Casimir bounds for spins 1/2 on a polyhedron of 16 triangles and 4 quadrilaterals

All 14 sites have spin s = 1/2. H = Σ J Sᵢ·Sⱼ over 32 bonds:
J = 1 on the path 1–2–…–14, 1–3, 1–8, 1–9, 2–4, 2–5, 2–10, 3–6, 3–7, 4–6, 5–10, 5–12, 6–12, 7–13, 8–13, 8–14, 9–11, 9–14, 11–13, 11–14
Bound E₀, the lowest of its 16,384 energies, by splitting H into solvable pieces.

Bounds are rounded outwards (lower ones down, upper ones up). Gaps, the slack and its shares come from the printed numbers.

If H is a sum of pieces, E₀ is at least the sum of their lowest eigenvalues. S(A) sums the spins on the sites A, so S(A)² = Σ s(s+1) + 2Σ Sᵢ·Sⱼ. Two such spins of sizes a and b, coupled to c (written a ⊗ b → c), have S(A)·S(B) = [c(c+1) − a(a+1) − b(b+1)]/2. Images are under the 16 symmetries generated by (2 3)(5 6)(7 10)(8 9)(11 13), (2 8)(3 9)(4 14)(5 13)(6 11)(7 10) and (1 10)(3 5)(7 12)(8 11).

Minimizing each bond, E₀ ≥ −32×(1/2)×(1/2 + 1) = −24. That would need S₂·S(1,3,4,5,10) = −5×0.75 = −3.75, below its minimum −1.75.

A star is a site with some of its neighbours. A linear program shares the couplings among stars:
  0.5 S₂·S(1,3,4,5,10) ≥ −0.5×(1/2)×(5/2 + 1) = −0.875 [8 images]
  0.5 S₁·S(2,3,8,9) ≥ −0.5×(1/2)×(2 + 1) = −0.75; likewise S₇·S(3,6,8,13), S₁₀·S(2,5,9,11) and S₁₂·S(5,6,11,13)
  0.5 S₄·S(2,3,5,6) ≥ −0.5×(1/2)×(2 + 1) = −0.75; likewise S₁₄·S(8,9,11,13)
Pairs in several pieces get their full J: 2×0.5 = 1 on 1–2, 2–3, 2–4 (and pairs equivalent by symmetry). So E₀ ≥ −8×0.875 − 4×0.75 − 2×0.75 = −11.5. No weights do better: ⟨Sᵢ·Sⱼ⟩ = −0.375 on 1–2, 2–4; −0.3125 on 2–3 (and images) obeys all such inequalities at this energy. But it makes S(1,2,3)² = 2.25 + 2×(−2×0.375 − 0.3125) = 0.125, below its minimum 0.75.

Adding triangles:
  S₄·S(2,3,5,6) ≥ −(1/2)×(2 + 1) = −1.5; likewise S₁₄·S(8,9,11,13)
  0.5 S(1,2,3)² ≥ 0.5×(1/2)×(3/2) = 0.375 [8 images]
Subtract the squares' s(s+1) terms, 12×0.75 = 9. So E₀ ≥ −2×1.5 + 8×0.375 − 9 = −9. Bicliques such as S(2,6)·S(3,4,5) gain nothing.

S(A)², S(B)² and S(A)·S(B) commute, so mixed pieces are solvable too, bonded or not:
  (1/110) S(2,3)·S(1,4,7,10) + (3/220) S(2,3)² is least at 1 ⊗ 2 → 1: (1/110)×(−3) + (3/220)×2 = 0 [8 images]
  (24/55) S₁·S(2,3,8,9) + (3/55) S(2,3,8,9)² is least at 1/2 ⊗ 2 → 3/2: (24/55)×(−3/2) + (3/55)×6 = −18/55 [4 images]
  −(3/110) S(2,3)·S(7,8,9) + (3/440) S(2,3)² + (1/110) S(7,8,9)² is least at 1 ⊗ 3/2 → 5/2: −(3/110)×(3/2) + (3/440)×2 + (1/110)×(15/4) = 3/440 [16 images]
  (54/55) S₄·S(2,3,5,6) + (27/220) S(2,3,5,6)² is least at 1/2 ⊗ 2 → 3/2: (54/55)×(−3/2) + (27/220)×6 = −81/110 [2 images]
  (61/220) S(1,2,3)² ≥ (61/220)×(1/2)×(3/2) = 183/880 [8 images]
  −(27/110) S₂·S₆ ≥ −(27/110)×(1/2)×(1/2) = −27/440; likewise S₃·S₅, S₈·S₁₁ and S₉·S₁₃
Pairs in several pieces get their full J: 61/110 + 24/55 + 1/55 + 2×1/110 − 3/110 = 1 on 1–2; 1/55 + 1/110 − 3/110 = 0 on 1–5; 61/110 + 27/110 + 6/55 + 3/110 + 2×1/55 + 2×3/220 = 1 on 2–3; 54/55 + 2×1/110 = 1 on 2–4; 27/110 − 27/110 = 0 on 2–6; 6/55 − 4×3/110 = 0 on 2–8; 2×6/55 − 8×3/110 = 0 on 2–9 (and pairs equivalent by symmetry). Subtract the squares' s(s+1) terms, (516/55)×(3/4) = 387/55. So E₀ ≥ −4×18/55 + 16×3/440 − 2×81/110 + 8×183/880 − 4×27/440 − 387/55 = −456/55.

Any state's mean energy bounds E₀ from above. A collinear state with 2, 3, 5, 6, 8, 9, 11, 13 down frustrates 2–3, 2–5, 3–6, 5–6, 8–9, 8–13, 9–11, 11–13 and gives −24×0.25 + 8×0.25 = −4. In a coupled state Sᵢ acts as gᵢS(A) (projection theorem), with g = 1 at first. Joining A to B adds the energy K times the product S(A)·S(B), where K = Σ J gᵢgⱼ over the bonds between them:
  Align S(1,4) to 1: g = 1/2.
  Align S(3,6) to 1: g = 1/2, inner bonds 1×0.25 = 0.25.
  Align S(9,13) to 1: g = 1/2.
  Align S(10,12) to 1: g = 1/2.
  S(1,4) with S₂, 1 ⊗ 1/2 → 1/2: product (0.75 − 2 − 0.75)/2 = −1, K = 2×1×(1/2) = 1, energy −1; g scales by (2 − 1)/0.75 = 4/3 and −1/3.
  S₈ with S(9,13), 1/2 ⊗ 1 → 1/2: product (0.75 − 0.75 − 2)/2 = −1, K = 2×1×(1/2) = 1, energy −1; g scales by (0.75 − 1)/0.75 = −1/3 and 4/3.
  S(8,9,13) with S₁₁, 1/2 ⊗ 1/2 → 1: product (2 − 0.75 − 0.75)/2 = 0.25, K = 2×1×(2/3) = 4/3, energy 1/3; g scales by 1/2 and 1/2.
  S₅ with S(10,12), 1/2 ⊗ 1 → 1/2: product (0.75 − 0.75 − 2)/2 = −1, K = 2×1×(1/2) = 1, energy −1; g scales by (0.75 − 1)/0.75 = −1/3 and 4/3.
  S(3,6) with S₇, 1 ⊗ 1/2 → 1/2: product (0.75 − 2 − 0.75)/2 = −1, K = 2×1×(1/2) = 1, energy −1; g scales by (2 − 1)/0.75 = 4/3 and −1/3.
  S(1,2,4) with S(3,6,7), 1/2 ⊗ 1/2 → 0: product (0 − 0.75 − 0.75)/2 = −0.75, K = 3×1×(2/3)×(2/3) + 1×(−1/3)×(2/3) = 10/9, energy −5/6.
  S(5,10,12) with S₁₄, 1/2 ⊗ 1/2 → 1: product (2 − 0.75 − 0.75)/2 = 0.25, K = 0, energy 0; g scales by 1/2 and 1/2.
  S(5,10,12,14) with S(8,9,11,13), 1 ⊗ 1 → 0: product (0 − 2 − 2)/2 = −2, K = 2×1×(1/3)×(1/3) + 4×1×(1/3)×(1/2) + 1×(−1/6)×(1/2) + 1×(1/2)×(1/2) = 19/18, energy −19/9.
So E₀ ≤ 0.25 − 4×1 + 1/3 − 5/6 − 19/9 = −229/36, with S = 0.

method | certified E₀ | relative gap to −7.2501
32 bonds | ≥ −24.0000 | 231%
+ 274 stars | ≥ −11.5000 | 59%
+ 16 triangles | ≥ −9.0000 | 24%
+ 26 bicliques | ≥ −9.0000 | 24%
42 pieces as above | ≥ −8.2910 | 14%
SDP, ⟨O†O⟩ ≥ 0 for O linear in the spins (13 moments, <0.1 s) | ≥ −12.7501 | 76%
SDP, O quadratic (250 moments, 0.5 s) | ≥ −7.5695 | 4.4%
collinear | ≤ −4.0000 | 45%
coupled | ≤ −6.3611 | 12%
diagonalization (blocks ≤ 1001, 0.8 s) | −7.2502 to −7.2501 | 0

Uncertified ⟨Sᵢ·Sⱼ⟩, averaged over images, in the ground state (coupled state in brackets): −0.292 (−0.247) on 1–2, −0.037 (−0.031) on 2–3, −0.285 (−0.271) on 2–4. The last split's slack, −7.2501 + 8.291 = 1.0409, divides among its pieces by how far their means in that state (from unrounded correlations) exceed their minima:
piece | mean | minimum | share with images
(61/220) S(1,2,3)² | 0.279 | 183/880 | 55%
−(3/110) S(2,3)·S(7,8,9) + (3/440) S(2,3)² + (1/110) S(7,8,9)² | 0.0241 | 3/440 | 27%
−(27/110) S₂·S₆ | −0.036 | −27/440 | 10%
(54/55) S₄·S(2,3,5,6) + (27/220) S(2,3,5,6)² | −0.713 | −81/110 | 4%
(24/55) S₁·S(2,3,8,9) + (3/55) S(2,3,8,9)² | −0.3205 | −18/55 | 3%
(1/110) S(2,3)·S(1,4,7,10) + (3/220) S(2,3)² | 0.0026 | 0 | 2%
Rounding makes the shares total 101%.

Diagonalization finds S = 0 for the ground state. It puts other total spins, led by 1, above −6.8461, so at least 0.404 higher.